A ring of 23 squares around 1/3 of a flux quantum

· · A · · · ·
· B C D E F ·
· G H ○ I J K
L M N O P Q R
S T U V W · ·

A flux f = 1/3 threads the hole ○, and the lettered unit squares are field-free, with Neumann walls. Bound the lowest eigenvalue λ₁ of the continuum magnetic Laplacian.

Bounds, including those on the difference between two levels, are rounded outwards (lower ones down, upper ones up). Gaps and that difference come from the printed bounds.

For an upper bound, let ψ have constant modulus, and let its phase change only across the strips from the hole to the outside: D of length 1; GH and OV of length 2; IJK of length 3. They add like resistors, to Σ1/length = 7/3, so λ₁ ≤ (2π/3)²/(23×7/3) ≤ 0.0818.

From below, split ψ into its means on the squares and a remainder, which costs at least π². That gives 1/λ₁ ≤ 1/a + 1/π², where a is the lowest level of the squares' graph Laplacian, with the phase 2π/3 on NO and UV. Less 0.0304, that matrix has these Gaussian pivots:

square | neighbours | diagonal | pivot
A | C | 0.9696 | 0.970
B | C G | 1.9696 | 1.970
C | A B D H | 3.9696 | 2.431
D | C E | 1.9696 | 1.558
E | D F I | 2.9696 | 2.328
F | E J | 1.9696 | 1.540
G | B H M | 2.9696 | 2.318
H | C G N | 2.9696 | 1.701
I | E J P | 2.9696 | 2.398
J | F I K Q | 3.9696 | 2.620
K | J R | 1.9696 | 1.588
L | M S | 1.9696 | 1.970
M | G L N T | 3.9696 | 2.842
N | H M O U | 3.9696 | 2.743
O | N P V | 2.9696 | 2.605
P | I O Q W | 3.9696 | 3.040
Q | J P R | 2.9696 | 1.976
R | K Q | 1.9696 | 0.485
S | L T | 1.9696 | 1.346
T | M S U | 2.9696 | 1.400
U | N T V | 2.9696 | 1.336
V | O U W | 2.9696 | 1.294
W | P V | 1.9696 | 0.0020

All 23 are positive, so a > 0.0304 and λ₁ ≥ 0.0303. On Crouzeix–Raviart triangles of diameter h:

h | edges | Liu's bound | linear Ritz | gap/Ritz | time
1 | 152 | 0.0329 | 0.0423 | 22% | 40 ms
1/2 | 580 | 0.0354 | 0.0392 | 9.7% | 50 ms
1/4 | 2264 | 0.0364 | 0.0380 | 4.2% | 90 ms
1/8 | 8944 | 0.03690 | 0.03750 | 1.6% | 0.4 s

Given Liu's bound on a higher level, Lehmann–Goerisch with quartic elements encloses two.

f | graph bound | given | λ₁ | λ₂ | strips' bound
1/16 | 0.00113 | λ₃ ≥ 0.416 | 0.001403 to 0.001404 | 0.2117 to 0.2118 | 3π²/10304 ≤ 0.00288
1/8 | 0.00455 | λ₃ ≥ 0.421 | 0.005577 to 0.005579 | 0.2023 to 0.2024 | 3π²/2576 ≤ 0.0115
1/4 | 0.0176 | λ₃ ≥ 0.438 | 0.02169 to 0.02170 | 0.1713 to 0.1714 | 3π²/644 ≤ 0.0460
1/3 | 0.0303 | λ₃ ≥ 0.449 | 0.03719 to 0.03720 | 0.1466 to 0.1467 | 4π²/483 ≤ 0.0818
3/8 | 0.0372 | λ₃ ≥ 0.453 | 0.04574 to 0.04576 | 0.1345 to 0.1346 | 27π²/2576 ≤ 0.104
7/16 | 0.0470 | λ₃ ≥ 0.457 | 0.05787 to 0.05788 | 0.1189 to 0.1190 | 21π²/1472 ≤ 0.141
1/2 | 0.0517 | λ₃ ≥ 0.459 | 0.06386 to 0.06387 | 0.1117 to 0.1118 | 3π²/161 ≤ 0.184

At f = 1/2 they avoid crossing by 0.0478 to 0.0480, and the lower quartic state has these probabilities, in percent and uncertified:

  ·   · 1.9   ·   ·   ·   ·
  · 3.4 2.0 0.2 1.0 2.2   ·
  · 4.7 3.9   ○ 2.6 3.2 3.9
7.3 6.4 5.8 5.4 4.5 4.2 4.2
7.7 7.2 6.6 6.1 5.6   ·   ·